The 2pπ level of He⁺ beside an antiproton at R = 15 bohr

An electron in ℝ³ has H = −½Δ − 2/r_A + 1/r_B in atomic units, with A and B fixed 15 apart. In ξ = (r_A+r_B)/15 and η = (r_B−r_A)/15, 2pπ has axial angular momentum m = 1, no node in ξ and no node in η. We enclose the 2pπ eigenvalue E.

Bounds are rounded outwards (lower ones down, upper ones up). Gaps and percentages come from the printed numbers, unless stated otherwise.

At R = 0 the level is the 2p state of charge 1, at −1/8. At large R, 2pπ becomes A's n = 2 parabolic state with n₁ = 0, n₂ = 0, at −1/2. The multipole series −1/2 + 1/R − 3/(2R³) estimates −0.433778, without proof.

With E = −(2/225)p², 2r_Ar_B(H−E) splits into
X = −∂(ξ²−1)∂ + 1/(ξ²−1) + p²(ξ²−1) − 15ξ on ξ > 1 and Y = −∂(1−η²)∂ + 1/(1−η²) + p²(1−η²) − 45η on |η| < 1.
Let α be X's lowest eigenvalue, and β Y's lowest. Both grow with p, and they cancel at the p of 2pπ. So any p and λ with α ≥ λ ≥ −β prove E ≥ −(2/225)p², and the reverse inequalities prove the reverse.

For a lower bound take p = 7.05 and λ = 13, and put ν = 15/2p = 50/47 and x = 14.1(ξ−1). Expand in Laguerre functions, f = √x e^(−x/2) Σ cₖLₖ⁽¹⁾(x), whose squared norms go as the binomials C(k+1,1). X is the diagonal 28.2(k+1) − ν(ν−1) − 15, plus D†D with D = x d/dx + x/2 − 3/47, minus 7.05/(x+28.2). D†D is a sum of squares that link neighbouring k. The last term is −1/4 plus more squares, since f²x/(x+28.2) is the minimum of (f−d)² + xd²/28.2 over a second series d with coefficients dₖ. Dropping the squares that reach k ≥ 2 can only lower X − 13. It leaves a diagonal tail ≥ 56.2 and this form, exact in the proof and rounded here:
−0.1179c₀² + 56.16c₁² + (−0.4362c₀ + 2c₁)² + 0.25(c₀ − d₀)² + 0.5(c₁ − d₁)² + 0.01773(d₀ − d₁)².
Gaussian elimination, here and below on the exact form, gives the pivots 0.268 (d₀), 0.0889 (c₀), 0.513 (d₁), 51.2 (c₁). Each negative one counts an eigenvalue under λ, and with no negative pivot, α ≥ 13.

On series Σ (2l+1)uₗPₗ⁽¹⁾(η) of associated Legendre functions, Y + 13 has the form Σ C(l+1,2)[(2l+1)(l²+l−32)uₗ² + 45(l+2)(uₗ−uₗ₊₁)² + 49.7025(l+2)(l+3)(uₗ−uₗ₊₂)²/(2l+3)]. Dropping the squares that reach l ≥ 9 leaves a tail ≥ 58 and this symmetric 8×8 band matrix:
l | diagonal | to l+1 | to l+2 | pivot
1 | 164.3 | −135 | −119.3 | 164
2 | 711.0 | −540 | −426.0 | 600
3 | 2163 | −1350 | −994.1 | 1398
4 | 5294 | −2700 | −1898 | 2667
5 | 11301 | −4725 | −3212 | 4649
6 | 21923 | −7560 | −5010 | 8283
7 | 32192 | −11340 | – | 10251
8 | 40830 | – | – | 2321
With no negative pivot, β ≥ −13 and E ≥ −(2/225)(7.05)² ≥ −0.442.

For an upper bound keep every square, but set the coefficients with k ≥ 2 or l ≥ 9 to zero, which can only raise α and β. At p = 6.95, λ = 12.8 and ν = 150/139, X − 12.8 gives
−0.3354c₀² + 54.93c₁² + (−0.4209c₀ + 2c₁)² + 2(−1.421c₁)² + 0.25(c₀ − d₀)² + 0.5(c₁ − d₁)² + 0.01799(d₀ − d₁)² + 0.05396d₁²,
which is about −0.14 at (d₀, c₀, d₁, c₁) = (1, 1, 0, 0), so α < 12.8. Y + 12.8 gives Σ C(l+1,2)[(2l+1)(l²+l−32.2)uₗ² + 45(l+2)(uₗ−uₗ₊₁)² + 48.3025(l+2)(l+3)(uₗ−uₗ₊₂)²/(2l+3)], which is about −22829 at (u₁, u₂, u₃, u₄, u₅, u₆, u₇, u₈) = (100, 76, 51, 30, 15, 7, 3, 1). So β < −12.8 and E < −0.429.

Keeping N Laguerre and L Legendre terms, and tuning p, gives these bounds on E. The spreads are the distances between the two bounds on α, and on β, at the true p.
N | L | α spread | β spread | lower | upper | gap/(−E) | time
0 | 0 | – | – | −1.87 | none | – | 8 ms
2 | 2 | 0.0009 | 57 | −1.62 | −0.18 | 332% | 10 ms
2 | 4 | 0.0009 | 23 | −1.07 | −0.35 | 166% | 10 ms
2 | 6 | 0.0009 | 6 | −0.565 | −0.420 | 33% | 10 ms
2 | 8 | 0.0009 | 0.4 | −0.4400 | −0.4331 | 1.6% | 10 ms
2 | 10 | 0.0009 | 0.01 | −0.43404 | −0.43385 | 0.044% | 9 ms
2 | 12 | 0.0009 | 0.0001 | −0.433887 | −0.433868 | 0.0044% | 10 ms
3 | 14 | 8×10⁻⁶ | 1×10⁻⁶ | −0.43387025 | −0.43387010 | 3.5×10⁻⁵% | 10 ms
4 | 16 | 1×10⁻⁷ | 4×10⁻⁹ | −0.4338701167 | −0.4338701148 | 4.4×10⁻⁷% | 10 ms
The first row, with no squares, solves 4p + 7.5/p − 56.25/p² = 58.25. With long cuts but one whole group of squares omitted, the bound is −0.934 without p²(1−η²) (115% too low), −0.536 without 45(1−η) (24% too low), −0.4368 without D†D (0.68% too low) and −0.43414 without the differences of the dₖ (0.062% too low). The estimate −0.433778 was 0.021% too high.

Uncertified, the eigenfunctions of X and Y for 2pπ have ⟨ξ⟩ = 1.139, ⟨ξ²⟩ = 1.308, ⟨η⟩ = 0.873 and ⟨η²⟩ = 0.770. So ⟨1/r_A⟩ = (2/15)(1.139 + 0.873)/(1.308 − 0.770) = 0.499, ⟨1/r_B⟩ = (2/15)(1.139 − 0.873)/(1.308 − 0.770) = 0.0659. Their unrounded values give ⟨−½Δ⟩ = 0.499 and, by the virial theorem, dE/dR = −0.0043.

Changing B's charge at R = 15, cuts that reach a gap of 0.01% before rounding give:
Z_B | p | N | L | E
0 | 7.5 | 2 | 11 | [−0.50003, −0.49999]
−0.25 | 7.4 | 2 | 11 | [−0.48348, −0.48344]
−0.5 | 7.2 | 2 | 11 | [−0.46694, −0.46691]
−0.75 | 7.1 | 2 | 11 | [−0.45041, −0.45038]
−1 | 7.0 | 2 | 11 | [−0.43391, −0.43386]
−1.25 | 6.9 | 3 | 11 | [−0.41739, −0.41736]
−1.5 | 6.7 | 3 | 11 | [−0.40090, −0.40087]
The lowest m = 1 level is concave in Z_B, with slope −⟨1/r_B⟩, so the chords beside −1 prove 0.0658 ≤ ⟨1/r_B⟩ ≤ 0.0662.